Bounds on ground-state properties from bounds on energies

Example 1: aminoborane with its B–N bond stretched to 2.10 Å, in 6-31G*

Aminoborane (BH₄N, SMILES BN), with its B–N bond stretched from 1.38 to 2.10 Å. Its nuclei are fixed at these points, in Å:
B 0 0 1.18
N 0 0 −0.92
H3 0 −1.025 1.747
H4 0 1.025 1.747
H5 0 0.836 −1.48
H6 0 −0.836 −1.48
We keep 12 electrons in 34 localized RHF/6-31G* orbitals, and freeze 4 core electrons. Filled in Hartree–Fock: 1 = σ(B–N), 2 = σ(B–H3), 3 = σ(B–H4), 4 = px(N), 5 = σ(N–H5), 6 = σ(N–H6). Empty: 7 = px(B), 8 = σ*(B–N), 9 = σ*(B–H3), 10 = σ*(B–H4), 11 = σ*(N–H5), 12 = σ*(N–H6). Outer (empty, and beyond the valence shells): 13–21 = s, px, py, pz, dxy, dyz, dz², dxz, dx²−y² on B; 22–30 = s, px, py, pz, dxy, dyz, dz², dxz, dx²−y² on N; 31 = s on H3; 32 = s on H4; 33 = s on H5; 34 = s on H6.

H is the Hamiltonian in these orbitals, defined by its integrals rounded to doubles, and E₀ is its lowest singlet energy, in this finite basis and not the continuum. Energies are in millihartree, measured from the Hartree–Fock energy, rounded to −81.33866 hartree. Hartree–Fock means the solution that our iterations reach, which need not be the lowest. Bounds are proved, rounding errors included, and other numbers are only computed. The bounds are rounded outwards, and the windows between them come from the printed numbers. A solve can stop short of its optimum, usually by under 0.1 millihartree, so two solves of the same program can differ slightly.

A lower bound L comes from a semidefinite program that writes H − L as a sum of squares, plus terms that vanish at this electron number and spin. The P, Q and G conditions supply the squares O†O in which O is a sum of terms a_p a_q (P), of terms a†_p a†_q (Q), or of terms a†_p a_q and a constant (G). The T2′ condition supplies (C + u)†(C + u) + (C + v)(C + v)†, whose three-body parts cancel. Here C is a sum of cubic terms a†_p a_q a_r, and u and v are sums of single annihilators. We use the doublet part of T2′, in which C has spin ½ and is a sum of terms E_pq a_r, where E_pq = a†_p↑ a_q↑ + a†_p↓ a_q↓. The dual program minimizes the energy over one- and two-electron density matrices that give the vanishing terms a zero mean and no allowed square a negative one. No real state need have these relaxed density matrices.

An upper bound comes from a trial state, for which we try two or more choices of orbitals and starting point, suggested by a rough solve with T2′, and keep the most promising. Apart from the bound, we compute the state's second-order perturbation correction, from a random sample of its terms if there are too many to sum. After the rough solve, each solve starts near the trial state's density matrices or from an earlier solution, so a relaxed value that hardly affects the lower bound can stay too close to the trial state's.

A selected-CI trial state of about 2 million determinants in natural orbitals gives E₀ ≤ −281.26, and second-order perturbation theory would lower its energy by 1.5. P, Q and G give E₀ ≥ −353.24, so the window between the bounds is 71.98 wide. Adding T2′ gives E₀ ≥ −285.53, a window of 4.27.

To bound the mean of an observable A, let E(λ) be the lowest singlet energy of H + λ(A − m), where m is the trial state's mean, rounded. Every lowest singlet of H has E(λ) ≤ E₀ + λ(⟨A⟩ − m), and E₀ ≤ U = −281.26. So a lower bound L on E(λ) gives ⟨A⟩ ≥ m − (U − L)/λ if λ > 0, and ⟨A⟩ ≤ m + (U − L)/|λ| if λ < 0.

If the window is W at λ = 0 and L falls by χλ²/2, the best |λ| is √(2W/χ), which bounds ⟨A⟩ to within √(2Wχ). We estimate χ as 2σ²/Δ, where σ² is the squared norm of (A − m)ψ and Δ is its mean excitation energy, both within the determinants of the trial state ψ. Each solve also gives the relaxed mean of A, and so that of H itself, which is L − λ(relaxed mean of A − m). At the best λ this equals U. So we raise |λ| if it lies below U, and lower |λ| if it lies above. For each sign we stop when it is near U, when the relaxed mean of A is nearly at the end of its range, or after four tries.

Observable 1 is the number of electrons in the outer orbitals. Its mean is 0.000 in Hartree–Fock and m = 0.084 in the trial state. The relaxed density matrices give 0.114 with P, Q and G, and 0.089 with T2′. Here σ² = 0.13 and Δ = 3000, so χ ≈ 8.7×10⁻⁵.

With P, Q and G, W ≈ 72, so we start at |λ| = 1300 and expect ±0.11.
λ | relaxed mean of A | E(λ) ≥ | ⟨A⟩ | relaxed mean of H − U
1300 | 0.036 | −381.43 | ≥ m − 100.17/1300 ≥ 0.006 | −38
1900 | 0.025 | −413.97 | ≥ m − 132.71/1900 ≥ 0.014 | −21
2300 | 0.021 | −438.42 | ≥ m − 157.16/2300 ≥ 0.015 | −12
−1300 | 8.895 | −4341.04 | ≤ m + 4059.78/1300 ≤ 3.207 | 7395
−130 | 0.139 | −358.67 | ≤ m + 77.41/130 ≤ 0.680 | −70
−360 | 0.228 | −379.85 | ≤ m + 98.59/360 ≤ 0.358 | −47
−470 | 0.358 | −401.16 | ≤ m + 119.90/470 ≤ 0.340 | 9
So 0.015 ≤ ⟨A⟩ ≤ 0.340.

With T2′, W ≈ 4.3, so we start at |λ| = 310 and expect ±0.027.
λ | relaxed mean of A | E(λ) ≥ | ⟨A⟩ | relaxed mean of H − U
310 | 0.063 | −288.53 | ≥ m − 7.27/310 ≥ 0.060 | −0.8
−310 | 0.146 | −294.41 | ≤ m + 13.15/310 ≤ 0.127 | 6.1
−190 | 0.117 | −288.88 | ≤ m + 7.62/190 ≤ 0.125 | −1.4
−220 | 0.123 | −289.94 | ≤ m + 8.68/220 ≤ 0.124 | −0.1
So 0.060 ≤ ⟨A⟩ ≤ 0.124.

Observable 2 is the net charge of N, from intrinsic atomic orbitals (built on a minimal ANO-RCC basis), with any outer orbital counted on its own atom. Its mean is −0.701 in Hartree–Fock and m = −0.546 in the trial state. The relaxed density matrices give −0.479 with P, Q and G, and −0.536 with T2′. Here σ² = 1.0 and Δ = 1000, so χ ≈ 0.0020.

With P, Q and G, W ≈ 72, so we start at |λ| = 270 and expect ±0.54.
λ | relaxed mean of A | E(λ) ≥ | ⟨A⟩ | relaxed mean of H − U
270 | −1.275 | −445.71 | ≥ m − 164.45/270 ≥ −1.156 | 32
220 | −1.139 | −412.68 | ≥ m − 131.42/220 ≥ −1.144 | −1
−270 | 0.312 | −481.47 | ≤ m + 200.21/270 ≤ 0.196 | 31
−220 | 0.178 | −441.92 | ≤ m + 160.66/220 ≤ 0.185 | −1
So −1.144 ≤ ⟨A⟩ ≤ 0.185.

With T2′, W ≈ 4.3, so we start at |λ| = 66 and expect ±0.13.
λ | relaxed mean of A | E(λ) ≥ | ⟨A⟩ | relaxed mean of H − U
66 | −0.742 | −291.70 | ≥ m − 10.44/66 ≥ −0.705 | 2.5
51 | −0.696 | −289.10 | ≥ m − 7.84/51 ≥ −0.700 | −0.2
−66 | −0.323 | −293.21 | ≤ m + 11.95/66 ≤ −0.364 | 2.8
−50 | −0.375 | −290.05 | ≤ m + 8.79/50 ≤ −0.370 | −0.2
So −0.700 ≤ ⟨A⟩ ≤ −0.370.

Observable 3 is the ionic weight, the sum of n↑n↓ over the orbitals (σ(N–H5) ± σ*(N–H5))/√2, which lie mostly at the bond's two ends. Its mean is 0.500 in Hartree–Fock and m = 0.421 in the trial state. The relaxed density matrices give 0.402 with P, Q and G, and 0.419 with T2′. Here σ² = 0.13 and Δ = 2000, so χ ≈ 1.3×10⁻⁴.

With P, Q and G, W ≈ 72, so we start at |λ| = 1100 and expect ±0.14.
λ | relaxed mean of A | E(λ) ≥ | ⟨A⟩ | relaxed mean of H − U
1100 | 0.130 | −533.01 | ≥ m − 251.75/1100 ≥ 0.192 | 68
760 | 0.204 | −446.70 | ≥ m − 165.44/760 ≥ 0.203 | −1
−1100 | 1.826 | −924.27 | ≤ m + 643.01/1100 ≤ 1.006 | 902
−260 | 0.534 | −365.28 | ≤ m + 84.02/260 ≤ 0.745 | −55
−430 | 0.600 | −390.18 | ≤ m + 108.92/430 ≤ 0.675 | −32
−520 | 0.639 | −407.92 | ≤ m + 126.66/520 ≤ 0.665 | −13
So 0.203 ≤ ⟨A⟩ ≤ 0.665.

With T2′, W ≈ 4.3, so we start at |λ| = 260 and expect ±0.033.
λ | relaxed mean of A | E(λ) ≥ | ⟨A⟩ | relaxed mean of H − U
260 | 0.347 | −295.56 | ≥ m − 14.30/260 ≥ 0.366 | 4.9
170 | 0.371 | −289.97 | ≥ m − 8.71/170 ≥ 0.369 | −0.2
−260 | 0.499 | −295.32 | ≤ m + 14.06/260 ≤ 0.476 | 6.2
−160 | 0.468 | −289.10 | ≤ m + 7.84/160 ≤ 0.470 | −0.3
So 0.369 ≤ ⟨A⟩ ≤ 0.470.

Observable 4 is the product S·S′ of the spins in the orbitals (σ(B–H4) ± σ*(B–H4))/√2, which lie mostly at the bond's two ends. Its mean is −0.375 in Hartree–Fock and m = −0.424 in the trial state. The relaxed density matrices give −0.434 with P, Q and G, and −0.424 with T2′. Here σ² = 0.13 and Δ = 1800, so χ ≈ 1.4×10⁻⁴.

With P, Q and G, W ≈ 72, so we start at |λ| = 1000 and expect ±0.14.
λ | relaxed mean of A | E(λ) ≥ | ⟨A⟩ | relaxed mean of H − U
1000 | −0.580 | −444.65 | ≥ m − 163.39/1000 ≥ −0.588 | −7
−1000 | 0.047 | −518.16 | ≤ m + 236.90/1000 ≤ −0.187 | 234
−450 | −0.311 | −377.73 | ≤ m + 96.47/450 ≤ −0.209 | −46
−620 | −0.257 | −401.09 | ≤ m + 119.83/620 ≤ −0.230 | −16
−680 | −0.230 | −411.83 | ≤ m + 130.57/680 ≤ −0.231 | 1
So −0.588 ≤ ⟨A⟩ ≤ −0.231.

With T2′, W ≈ 4.3, so we start at |λ| = 250 and expect ±0.035.
λ | relaxed mean of A | E(λ) ≥ | ⟨A⟩ | relaxed mean of H − U
250 | −0.469 | −291.29 | ≥ m − 10.03/250 ≥ −0.465 | 1.2
220 | −0.464 | −289.98 | ≥ m − 8.72/220 ≥ −0.464 | 0.1
−250 | −0.375 | −291.55 | ≤ m + 10.29/250 ≤ −0.382 | 2.0
−200 | −0.385 | −289.36 | ≤ m + 8.10/200 ≤ −0.383 | −0.3
So −0.464 ≤ ⟨A⟩ ≤ −0.383.

Observable 5 is the kinetic energy of the electrons that aren't frozen, in hartree. Its mean is 14.822 in Hartree–Fock and m = 15.191 in the trial state. The relaxed density matrices give 15.331 with P, Q and G, and 15.209 with T2′. Here σ² = 16 and Δ = 1700, so χ ≈ 0.019.

With P, Q and G, W ≈ 72, so we start at |λ| = 87 and expect ±1.7.
λ | relaxed mean of A | E(λ) ≥ | ⟨A⟩ | relaxed mean of H − U
87 | 13.605 | −418.24 | ≥ m − 136.98/87 ≥ 13.616 | 1
−87 | 17.362 | −451.38 | ≤ m + 170.12/87 ≤ 17.147 | 19
−77 | 17.113 | −430.93 | ≤ m + 149.67/77 ≤ 17.135 | −2
So 13.616 ≤ ⟨A⟩ ≤ 17.135.

With T2′, W ≈ 4.3, so we start at |λ| = 21 and expect ±0.40.
λ | relaxed mean of A | E(λ) ≥ | ⟨A⟩ | relaxed mean of H − U
21 | 14.773 | −289.77 | ≥ m − 8.51/21 ≥ 14.785 | 0.3
−21 | 15.663 | −290.64 | ≤ m + 9.38/21 ≤ 15.638 | 0.5
So 14.785 ≤ ⟨A⟩ ≤ 15.638.

Observable 6 is the bond order, half the occupation of σ(B–H4) minus half that of σ*(B–H4). Its mean is 1.000 in Hartree–Fock and m = 0.974 in the trial state. The relaxed density matrices give 0.963 with P, Q and G, and 0.972 with T2′. Here σ² = 0.033 and Δ = 1900, so χ ≈ 3.5×10⁻⁵.

With P, Q and G, W ≈ 72, so we start at |λ| = 2000 and expect ±0.071.
λ | relaxed mean of A | E(λ) ≥ | ⟨A⟩ | relaxed mean of H − U
2000 | −0.929 | −2840.73 | ≥ m − 2559.47/2000 ≥ −0.306 | 1247
400 | 0.865 | −369.82 | ≥ m − 88.56/400 ≥ 0.752 | −45
600 | 0.375 | −425.71 | ≥ m − 144.45/600 ≥ 0.733 | 215
470 | 0.789 | −379.80 | ≥ m − 98.54/470 ≥ 0.764 | −12
−2000 | 0.993 | −375.74 | ≤ m + 94.48/2000 ≤ 1.022 | −56
−4500 | 0.997 | −430.28 | ≤ m + 149.02/4500 ≤ 1.008 | −46
−7600 | 0.9986 | −504.95 | ≤ m + 223.69/7600 ≤ 1.004 | −37
So 0.764 ≤ ⟨A⟩ ≤ 1.004. The upper end is no news, as A ≤ 1 in any state.

With T2′, W ≈ 4.3, so we start at |λ| = 500 and expect ±0.017.
λ | relaxed mean of A | E(λ) ≥ | ⟨A⟩ | relaxed mean of H − U
500 | 0.8061 | −305.48 | ≥ m − 24.22/500 ≥ 0.925 | 59.7
110 | 0.966 | −286.05 | ≥ m − 4.79/110 ≥ 0.930 | −3.9
220 | 0.954 | −287.56 | ≥ m − 6.30/220 ≥ 0.945 | −1.9
260 | 0.948 | −288.48 | ≥ m − 7.22/260 ≥ 0.946 | −0.5
−500 | 0.9859 | −288.81 | ≤ m + 7.55/500 ≤ 0.990 | −1.6
−650 | 0.9878 | −290.74 | ≤ m + 9.48/650 ≤ 0.989 | −0.5
So 0.946 ≤ ⟨A⟩ ≤ 0.989.

Example 2: peroxynitrous acid with its O1–O2–N angle at 140°, in the valence orbitals of 6-31G

The definitions and methods carry over from above, with every symbol now referring to this example.

Peroxynitrous acid (HNO₃, SMILES OON=O, with its heavy atoms numbered from the left), with its O1–O2–N angle set to 140°. Its nuclei are fixed at these points, in Å:
O1 1.094 −1.277 0
O2 −0.293 −0.56 0
N −0.761 0.56 0
O4 −0.241 1.623 0
H 0.835 −2.204 0
We keep 24 electrons in 17 localized RHF/6-31G valence orbitals, freeze 8 core electrons and leave out everything beyond the span of the intrinsic atomic orbitals (built on a minimal ANO-RCC basis). Filled in Hartree–Fock: 1 = sp(O1), 2 = pz(O1), 3 = σ(O1–O2), 4 = σ(O1–H), 5 = sp(O2), 6 = pz(O2), 7 = σ(O2–N), 8 = sp(N), 9 = σ(N–O4), 10 = πz(N–O4), 11 = sp(O4), 12 = p(O4). Empty: 13 = σ*(O1–O2), 14 = σ*(O1–H), 15 = σ*(O2–N), 16 = σ*(N–O4), 17 = πz*(N–O4).

Energies are in millihartree, measured from the Hartree–Fock energy, rounded to −279.18742 hartree.

A selected-CI trial state of about 1 million determinants in natural orbitals gives E₀ ≤ −265.13, and second-order perturbation theory would lower its energy by 0.06. P, Q and G give E₀ ≥ −314.54, so the window between the bounds is 49.41 wide. Adding T2′ gives E₀ ≥ −268.72, a window of 3.59.

Every lowest singlet of H has E(λ) ≤ E₀ + λ(⟨A⟩ − m), and E₀ ≤ U = −265.13.

Observable 1 is the probability n↑n↓ that σ(O1–O2) holds two electrons. Its mean is 1.000 in Hartree–Fock and m = 0.943 in the trial state. The relaxed density matrices give 0.946 with P, Q and G, and 0.942 with T2′. Here σ² = 0.053 and Δ = 1100, so χ ≈ 9.6×10⁻⁵.

With P, Q and G, W ≈ 49, so we start at |λ| = 1000 and expect ±0.097.
λ | relaxed mean of A | E(λ) ≥ | ⟨A⟩ | relaxed mean of H − U
1000 | 0.053 | −860.35 | ≥ m − 595.22/1000 ≥ 0.347 | 295
340 | 0.594 | −336.81 | ≥ m − 71.68/340 ≥ 0.732 | 47
230 | 0.880 | −319.60 | ≥ m − 54.47/230 ≥ 0.706 | −40
300 | 0.774 | −326.92 | ≥ m − 61.79/300 ≥ 0.737 | −11
−1000 | 0.986 | −345.33 | ≤ m + 80.20/1000 ≤ 1.024 | −37
−2100 | 0.993 | −397.69 | ≤ m + 132.56/2100 ≤ 1.007 | −28
−3200 | 0.996 | −454.78 | ≤ m + 189.65/3200 ≤ 1.003 | −20
−4200 | 0.997 | −508.44 | ≤ m + 243.31/4200 ≤ 1.001 | −17
So 0.737 ≤ ⟨A⟩ ≤ 1.001. The upper end is no news, as A ≤ 1 in any state.

With T2′, W ≈ 3.6, so we start at |λ| = 270 and expect ±0.026.
λ | relaxed mean of A | E(λ) ≥ | ⟨A⟩ | relaxed mean of H − U
270 | 0.876 | −275.63 | ≥ m − 10.50/270 ≥ 0.904 | 7.6
140 | 0.920 | −270.24 | ≥ m − 5.11/140 ≥ 0.906 | −1.9
180 | 0.910 | −271.37 | ≥ m − 6.24/180 ≥ 0.908 | −0.3
−270 | 0.965 | −272.03 | ≤ m + 6.90/270 ≤ 0.969 | −1.0
−320 | 0.968 | −273.20 | ≤ m + 8.07/320 ≤ 0.969 | −0.1
So 0.908 ≤ ⟨A⟩ ≤ 0.969.

Observable 2 is the bond order, half the occupation of σ(O1–O2) minus half that of σ*(O1–O2). Its mean is 1.000 in Hartree–Fock and m = 0.861 in the trial state. The relaxed density matrices give 0.836 with P, Q and G, and 0.857 with T2′. Here σ² = 0.17 and Δ = 1000, so χ ≈ 3.4×10⁻⁴.

With P, Q and G, W ≈ 49, so we start at |λ| = 540 and expect ±0.18.
λ | relaxed mean of A | E(λ) ≥ | ⟨A⟩ | relaxed mean of H − U
540 | −0.273 | −546.55 | ≥ m − 281.42/540 ≥ 0.339 | 331
170 | 0.708 | −328.09 | ≥ m − 62.96/170 ≥ 0.490 | −37
270 | 0.554 | −350.57 | ≥ m − 85.44/270 ≥ 0.544 | −3
−540 | 0.953 | −342.17 | ≤ m + 77.04/540 ≤ 1.004 | −27
−840 | 0.968 | −372.20 | ≤ m + 107.07/840 ≤ 0.989 | −17
−1100 | 0.975 | −400.94 | ≤ m + 135.81/1100 ≤ 0.985 | −10
−1300 | 0.979 | −424.12 | ≤ m + 158.99/1300 ≤ 0.984 | −6
So 0.544 ≤ ⟨A⟩ ≤ 0.984.

With T2′, W ≈ 3.6, so we start at |λ| = 150 and expect ±0.049.
λ | relaxed mean of A | E(λ) ≥ | ⟨A⟩ | relaxed mean of H − U
150 | 0.747 | −276.49 | ≥ m − 11.36/150 ≥ 0.785 | 5.7
89 | 0.803 | −271.33 | ≥ m − 6.20/89 ≥ 0.791 | −1.0
100 | 0.794 | −272.01 | ≥ m − 6.88/100 ≥ 0.792 | −0.2
−150 | 0.908 | −272.35 | ≤ m + 7.22/150 ≤ 0.910 | −0.2
So 0.792 ≤ ⟨A⟩ ≤ 0.910.

Observable 3 is the ionic weight, the sum of n↑n↓ over the orbitals (σ(O1–H) ± σ*(O1–H))/√2, which lie mostly at the bond's two ends. Its mean is 0.500 in Hartree–Fock and m = 0.418 in the trial state. The relaxed density matrices give 0.412 with P, Q and G, and 0.418 with T2′. Here σ² = 0.24 and Δ = 2200, so χ ≈ 2.2×10⁻⁴.

With P, Q and G, W ≈ 49, so we start at |λ| = 670 and expect ±0.15.
λ | relaxed mean of A | E(λ) ≥ | ⟨A⟩ | relaxed mean of H − U
670 | 0.268 | −369.37 | ≥ m − 104.24/670 ≥ 0.262 | −4
−670 | 0.663 | −384.82 | ≤ m + 119.69/670 ≤ 0.597 | 44
−470 | 0.569 | −346.26 | ≤ m + 81.13/470 ≤ 0.591 | −10
So 0.262 ≤ ⟨A⟩ ≤ 0.591.

With T2′, W ≈ 3.6, so we start at |λ| = 180 and expect ±0.040.
λ | relaxed mean of A | E(λ) ≥ | ⟨A⟩ | relaxed mean of H − U
180 | 0.376 | −272.57 | ≥ m − 7.44/180 ≥ 0.376 | 0.1
−180 | 0.462 | −272.60 | ≤ m + 7.47/180 ≤ 0.460 | 0.4
So 0.376 ≤ ⟨A⟩ ≤ 0.460.

Observable 4 is the occupation of πz(N–O4). Its mean is 2.000 in Hartree–Fock and m = 1.938 in the trial state. The relaxed density matrices give 1.928 with P, Q and G, and 1.936 with T2′. Here σ² = 0.094 and Δ = 1200, so χ ≈ 1.6×10⁻⁴.

With P, Q and G, W ≈ 49, so we start at |λ| = 780 and expect ±0.13.
λ | relaxed mean of A | E(λ) ≥ | ⟨A⟩ | relaxed mean of H − U
780 | 0.170 | −1004.71 | ≥ m − 739.58/780 ≥ 0.989 | 639
180 | 1.838 | −322.55 | ≥ m − 57.42/180 ≥ 1.619 | −39
310 | 1.486 | −352.18 | ≥ m − 87.05/310 ≥ 1.657 | 53
260 | 1.695 | −335.37 | ≥ m − 70.24/260 ≥ 1.667 | −7
−780 | 1.982 | −335.78 | ≤ m + 70.65/780 ≤ 2.029 | −36
−1600 | 1.991 | −376.22 | ≤ m + 111.09/1600 ≤ 2.008 | −26
−2400 | 1.995 | −420.30 | ≤ m + 155.17/2400 ≤ 2.003 | −18
−3100 | 1.996 | −460.54 | ≤ m + 195.41/3100 ≤ 2.002 | −16
So 1.667 ≤ ⟨A⟩ ≤ 2.002. The upper end is no news, as A ≤ 2 in any state.

With T2′, W ≈ 3.6, so we start at |λ| = 210 and expect ±0.034.
λ | relaxed mean of A | E(λ) ≥ | ⟨A⟩ | relaxed mean of H − U
210 | 1.815 | −277.76 | ≥ m − 12.63/210 ≥ 1.877 | 13.2
90 | 1.910 | −269.90 | ≥ m − 4.77/90 ≥ 1.885 | −2.2
130 | 1.890 | −271.39 | ≥ m − 6.26/130 ≥ 1.889 | 0.0
−210 | 1.963 | −271.64 | ≤ m + 6.51/210 ≤ 1.969 | −1.3
−270 | 1.967 | −273.25 | ≤ m + 8.12/270 ≤ 1.969 | −0.3
So 1.889 ≤ ⟨A⟩ ≤ 1.969.

Observable 5 is the kinetic energy of the electrons that aren't frozen, in hartree. Its mean is 59.884 in Hartree–Fock and m = 60.346 in the trial state. The relaxed density matrices give 60.457 with P, Q and G, and 60.366 with T2′. Here σ² = 10 and Δ = 1400, so χ ≈ 0.014.

With P, Q and G, W ≈ 49, so we start at |λ| = 84 and expect ±1.2.
λ | relaxed mean of A | E(λ) ≥ | ⟨A⟩ | relaxed mean of H − U
84 | 59.116 | −364.06 | ≥ m − 98.93/84 ≥ 59.168 | 4
−84 | 62.241 | −395.13 | ≤ m + 130.00/84 ≤ 61.894 | 29
−65 | 61.794 | −363.49 | ≤ m + 98.36/65 ≤ 61.860 | −4
So 59.168 ≤ ⟨A⟩ ≤ 61.860.

With T2′, W ≈ 3.6, so we start at |λ| = 23 and expect ±0.32.
λ | relaxed mean of A | E(λ) ≥ | ⟨A⟩ | relaxed mean of H − U
23 | 59.967 | −272.90 | ≥ m − 7.77/23 ≥ 60.008 | 0.9
20 | 60.016 | −271.83 | ≥ m − 6.70/20 ≥ 60.011 | −0.1
−23 | 60.800 | −274.12 | ≤ m + 8.99/23 ≤ 60.737 | 1.5
−19 | 60.724 | −272.45 | ≤ m + 7.32/19 ≤ 60.732 | −0.1
So 60.011 ≤ ⟨A⟩ ≤ 60.732.

Observable 6 is the dipole moment along x, in atomic units, with the nuclei and any core included. Its mean is 0.087 in Hartree–Fock and m = −0.167 in the trial state. The relaxed density matrices give −0.196 with P, Q and G, and −0.168 with T2′. Here σ² = 3.4 and Δ = 690, so χ ≈ 0.0099.

With P, Q and G, W ≈ 49, so we start at |λ| = 99 and expect ±0.98.
λ | relaxed mean of A | E(λ) ≥ | ⟨A⟩ | relaxed mean of H − U
99 | −1.550 | −384.85 | ≥ m − 119.72/99 ≥ −1.377 | 17
84 | −1.349 | −365.63 | ≥ m − 100.50/84 ≥ −1.364 | −1
−99 | 1.151 | −379.15 | ≤ m + 114.02/99 ≤ 0.985 | 16
−84 | 0.955 | −360.81 | ≤ m + 95.68/84 ≤ 0.973 | −1
So −1.364 ≤ ⟨A⟩ ≤ 0.973.

With T2′, W ≈ 3.6, so we start at |λ| = 27 and expect ±0.27.
λ | relaxed mean of A | E(λ) ≥ | ⟨A⟩ | relaxed mean of H − U
27 | −0.533 | −273.71 | ≥ m − 8.58/27 ≥ −0.485 | 1.3
23 | −0.484 | −272.34 | ≥ m − 7.21/23 ≥ −0.481 | 0.1
−27 | 0.192 | −273.55 | ≤ m + 8.42/27 ≤ 0.145 | 1.3
−23 | 0.142 | −272.21 | ≤ m + 7.08/23 ≤ 0.141 | 0.0
So −0.481 ≤ ⟨A⟩ ≤ 0.141.

Example 3: vinyl fluoride with the three bonds at C1 in one plane, in the valence orbitals of 6-31G

The definitions and methods carry over from above, with every symbol now referring to this example.

Vinyl fluoride (C₂H₃F, SMILES C=CF, with its heavy atoms numbered from the left), with the three bonds at C1 in one plane. Its nuclei are fixed at these points, in Å:
C1 0.116 −0.197 1.167
C2 −0.012 0.434 0.021
F −0.101 −0.223 −1.146
H4 0.186 0.351 2.087
H5 0.155 −1.271 1.215
H6 −0.059 1.504 −0.121
We keep 18 electrons in 15 localized RHF/6-31G valence orbitals, freeze 6 core electrons and leave out everything beyond the span of the intrinsic atomic orbitals (built on a minimal ANO-RCC basis). Filled in Hartree–Fock: 1 = σ(C1–C2), 2 = π(C1–C2), 3 = σ(C1–H4), 4 = σ(C1–H5), 5 = σ(C2–F), 6 = σ(C2–H6), 7 = sp(F), 8 = p(F), 9 = p′(F). Empty: 10 = σ*(C1–C2), 11 = π*(C1–C2), 12 = σ*(C1–H4), 13 = σ*(C1–H5), 14 = σ*(C2–F), 15 = σ*(C2–H6).

Energies are in millihartree, measured from the Hartree–Fock energy, rounded to −176.82643 hartree.

A selected-CI trial state of about 1 million determinants in localized orbitals gives E₀ ≤ −155.02, and second-order perturbation theory would lower its energy by less than 0.01. P, Q and G give E₀ ≥ −198.34, so the window between the bounds is 43.32 wide. Adding T2′ gives E₀ ≥ −156.00, a window of 0.98.

Every lowest singlet of H has E(λ) ≤ E₀ + λ(⟨A⟩ − m), and E₀ ≤ U = −155.02.

Observable 1 is the number of electrons in the orbitals that Hartree–Fock leaves empty. Its mean is 0.000 in Hartree–Fock and m = 0.197 in the trial state. The relaxed density matrices give 0.252 with P, Q and G, and 0.201 with T2′. Here σ² = 0.38 and Δ = 1600, so χ ≈ 4.7×10⁻⁴.

With P, Q and G, W ≈ 43, so we start at |λ| = 430 and expect ±0.20.
λ | relaxed mean of A | E(λ) ≥ | ⟨A⟩ | relaxed mean of H − U
430 | 0.099 | −216.12 | ≥ m − 61.10/430 ≥ 0.054 | −19
590 | 0.078 | −233.61 | ≥ m − 78.59/590 ≥ 0.063 | −8
−430 | 2.355 | −528.81 | ≤ m + 373.79/430 ≤ 1.067 | 554
−100 | 0.362 | −208.78 | ≤ m + 53.76/100 ≤ 0.735 | −37
−190 | 0.563 | −231.46 | ≤ m + 76.44/190 ≤ 0.600 | −7
So 0.063 ≤ ⟨A⟩ ≤ 0.600.

With T2′, W ≈ 0.98, so we start at |λ| = 65 and expect ±0.030.
λ | relaxed mean of A | E(λ) ≥ | ⟨A⟩ | relaxed mean of H − U
65 | 0.165 | −156.97 | ≥ m − 1.95/65 ≥ 0.167 | 0.13
−65 | 0.254 | −157.84 | ≤ m + 2.82/65 ≤ 0.241 | 0.88
−46 | 0.236 | −156.94 | ≤ m + 1.92/46 ≤ 0.239 | −0.13
So 0.167 ≤ ⟨A⟩ ≤ 0.239.

Observable 2 is the product S·S′ of the spins in the orbitals (σ(C2–F) ± σ*(C2–F))/√2, which lie mostly at the bond's two ends. Its mean is −0.375 in Hartree–Fock and m = −0.431 in the trial state. The relaxed density matrices give −0.438 with P, Q and G, and −0.431 with T2′. Here σ² = 0.14 and Δ = 2500, so χ ≈ 1.1×10⁻⁴.

With P, Q and G, W ≈ 43, so we start at |λ| = 880 and expect ±0.097.
λ | relaxed mean of A | E(λ) ≥ | ⟨A⟩ | relaxed mean of H − U
880 | −0.531 | −247.96 | ≥ m − 92.94/880 ≥ −0.537 | −5
−880 | −0.291 | −257.30 | ≤ m + 102.28/880 ≤ −0.314 | 21
−700 | −0.322 | −235.07 | ≤ m + 80.05/700 ≤ −0.316 | −4
So −0.537 ≤ ⟨A⟩ ≤ −0.316.

With T2′, W ≈ 0.98, so we start at |λ| = 130 and expect ±0.015.
λ | relaxed mean of A | E(λ) ≥ | ⟨A⟩ | relaxed mean of H − U
130 | −0.4469 | −157.04 | ≥ m − 2.02/130 ≥ −0.447 | 0.05
−130 | −0.4148 | −157.04 | ≤ m + 2.02/130 ≤ −0.415 | 0.09
So −0.447 ≤ ⟨A⟩ ≤ −0.415.

Observable 3 is the occupation of σ*(C2–H6). Its mean is 0.000 in Hartree–Fock and m = 0.022 in the trial state. The relaxed density matrices give 0.029 with P, Q and G, and 0.023 with T2′. Here σ² = 0.038 and Δ = 1800, so χ ≈ 4.2×10⁻⁵.

With P, Q and G, W ≈ 43, so we start at |λ| = 1400 and expect ±0.060.
λ | relaxed mean of A | E(λ) ≥ | ⟨A⟩ | relaxed mean of H − U
1400 | 0.007 | −209.35 | ≥ m − 54.33/1400 ≥ −0.017 | −33
3100 | 0.003 | −239.26 | ≥ m − 84.24/3100 ≥ −0.006 | −25
4900 | 0.0014 | −275.37 | ≥ m − 120.35/4900 ≥ −0.003 | −19
−1400 | 1.945 | −1507.34 | ≤ m + 1352.32/1400 ≤ 0.988 | 1340
−210 | 0.046 | −201.31 | ≤ m + 46.29/210 ≤ 0.243 | −41
−510 | 0.163 | −219.98 | ≤ m + 64.96/510 ≤ 0.150 | 7
So −0.003 ≤ ⟨A⟩ ≤ 0.150. The lower end is no news, as A ≥ 0 in any state.

With T2′, W ≈ 0.98, so we start at |λ| = 220 and expect ±0.0091.
λ | relaxed mean of A | E(λ) ≥ | ⟨A⟩ | relaxed mean of H − U
220 | 0.0152 | −156.76 | ≥ m − 1.74/220 ≥ 0.014 | −0.24
260 | 0.0143 | −157.05 | ≥ m − 2.03/260 ≥ 0.014 | −0.03
−220 | 0.0385 | −157.63 | ≤ m + 2.61/220 ≤ 0.034 | 1.02
−150 | 0.0319 | −156.72 | ≤ m + 1.70/150 ≤ 0.034 | −0.22
−170 | 0.0335 | −156.94 | ≤ m + 1.92/170 ≤ 0.034 | 0.04
So 0.014 ≤ ⟨A⟩ ≤ 0.034.

Observable 4 is the bond order, half the occupation of σ(C1–H5) minus half that of σ*(C1–H5). Its mean is 1.000 in Hartree–Fock and m = 0.978 in the trial state. The relaxed density matrices give 0.971 with P, Q and G, and 0.978 with T2′. Here σ² = 0.036 and Δ = 1800, so χ ≈ 4.0×10⁻⁵.

With P, Q and G, W ≈ 43, so we start at |λ| = 1500 and expect ±0.059.
λ | relaxed mean of A | E(λ) ≥ | ⟨A⟩ | relaxed mean of H − U
1500 | −0.919 | −1468.74 | ≥ m − 1313.72/1500 ≥ 0.102 | 1532
210 | 0.957 | −201.04 | ≥ m − 46.02/210 ≥ 0.758 | −42
530 | 0.871 | −217.33 | ≥ m − 62.31/530 ≥ 0.860 | −6
−1500 | 0.993 | −210.57 | ≤ m + 55.55/1500 ≤ 1.016 | −33
−3300 | 0.997 | −242.20 | ≤ m + 87.18/3300 ≤ 1.005 | −24
−5100 | 0.9984 | −278.00 | ≤ m + 122.98/5100 ≤ 1.003 | −19
So 0.860 ≤ ⟨A⟩ ≤ 1.003. The upper end is no news, as A ≤ 1 in any state.

With T2′, W ≈ 0.98, so we start at |λ| = 220 and expect ±0.0089.
λ | relaxed mean of A | E(λ) ≥ | ⟨A⟩ | relaxed mean of H − U
220 | 0.9633 | −157.38 | ≥ m − 2.36/220 ≥ 0.967 | 0.87
160 | 0.9687 | −156.67 | ≥ m − 1.65/160 ≥ 0.967 | −0.16
−220 | 0.9851 | −156.86 | ≤ m + 1.84/220 ≤ 0.987 | −0.28
−270 | 0.9862 | −157.24 | ≤ m + 2.22/270 ≤ 0.987 | −0.01
So 0.967 ≤ ⟨A⟩ ≤ 0.987.

Observable 5 is the net charge of F, from intrinsic atomic orbitals (built on a minimal ANO-RCC basis), with any outer orbital counted on its own atom. Its mean is −0.305 in Hartree–Fock and m = −0.265 in the trial state. The relaxed density matrices give −0.254 with P, Q and G, and −0.264 with T2′. Here σ² = 0.41 and Δ = 1300, so χ ≈ 6.3×10⁻⁴.

With P, Q and G, W ≈ 43, so we start at |λ| = 370 and expect ±0.23.
λ | relaxed mean of A | E(λ) ≥ | ⟨A⟩ | relaxed mean of H − U
370 | −0.493 | −241.07 | ≥ m − 86.05/370 ≥ −0.498 | −2
−370 | 0.078 | −260.13 | ≤ m + 105.11/370 ≤ 0.020 | 22
−290 | −0.004 | −236.05 | ≤ m + 81.03/290 ≤ 0.015 | −5
So −0.498 ≤ ⟨A⟩ ≤ 0.015.

With T2′, W ≈ 0.98, so we start at |λ| = 56 and expect ±0.035.
λ | relaxed mean of A | E(λ) ≥ | ⟨A⟩ | relaxed mean of H − U
56 | −0.305 | −157.11 | ≥ m − 2.09/56 ≥ −0.303 | 0.15
−56 | −0.221 | −157.23 | ≤ m + 2.21/56 ≤ −0.225 | 0.25
So −0.303 ≤ ⟨A⟩ ≤ −0.225.

Observable 6 is the probability n↑n↓ that π*(C1–C2) holds two electrons. Its mean is 0.000 in Hartree–Fock and m = 0.032 in the trial state. The relaxed density matrices give 0.039 with P, Q and G, and 0.033 with T2′. Here σ² = 0.031 and Δ = 780, so χ ≈ 7.9×10⁻⁵.

With P, Q and G, W ≈ 43, so we start at |λ| = 1000 and expect ±0.082.
λ | relaxed mean of A | E(λ) ≥ | ⟨A⟩ | relaxed mean of H − U
1000 | 0.005 | −216.32 | ≥ m − 61.30/1000 ≥ −0.030 | −34
2400 | 0.001 | −257.42 | ≥ m − 102.40/2400 ≥ −0.011 | −28
−1000 | 0.922 | −567.76 | ≤ m + 412.74/1000 ≤ 0.445 | 477
−250 | 0.091 | −205.95 | ≤ m + 50.93/250 ≤ 0.236 | −36
−450 | 0.207 | −227.09 | ≤ m + 72.07/450 ≤ 0.193 | 7
So −0.011 ≤ ⟨A⟩ ≤ 0.193. The lower end is no news, as A ≥ 0 in any state.

With T2′, W ≈ 0.98, so we start at |λ| = 160 and expect ±0.012.
λ | relaxed mean of A | E(λ) ≥ | ⟨A⟩ | relaxed mean of H − U
160 | 0.0214 | −156.88 | ≥ m − 1.86/160 ≥ 0.020 | −0.16
−160 | 0.0539 | −157.58 | ≤ m + 2.56/160 ≤ 0.048 | 0.94
−110 | 0.0454 | −156.70 | ≤ m + 1.68/110 ≤ 0.048 | −0.21
−120 | 0.0469 | −156.84 | ≤ m + 1.82/120 ≤ 0.048 | −0.03
So 0.020 ≤ ⟨A⟩ ≤ 0.048.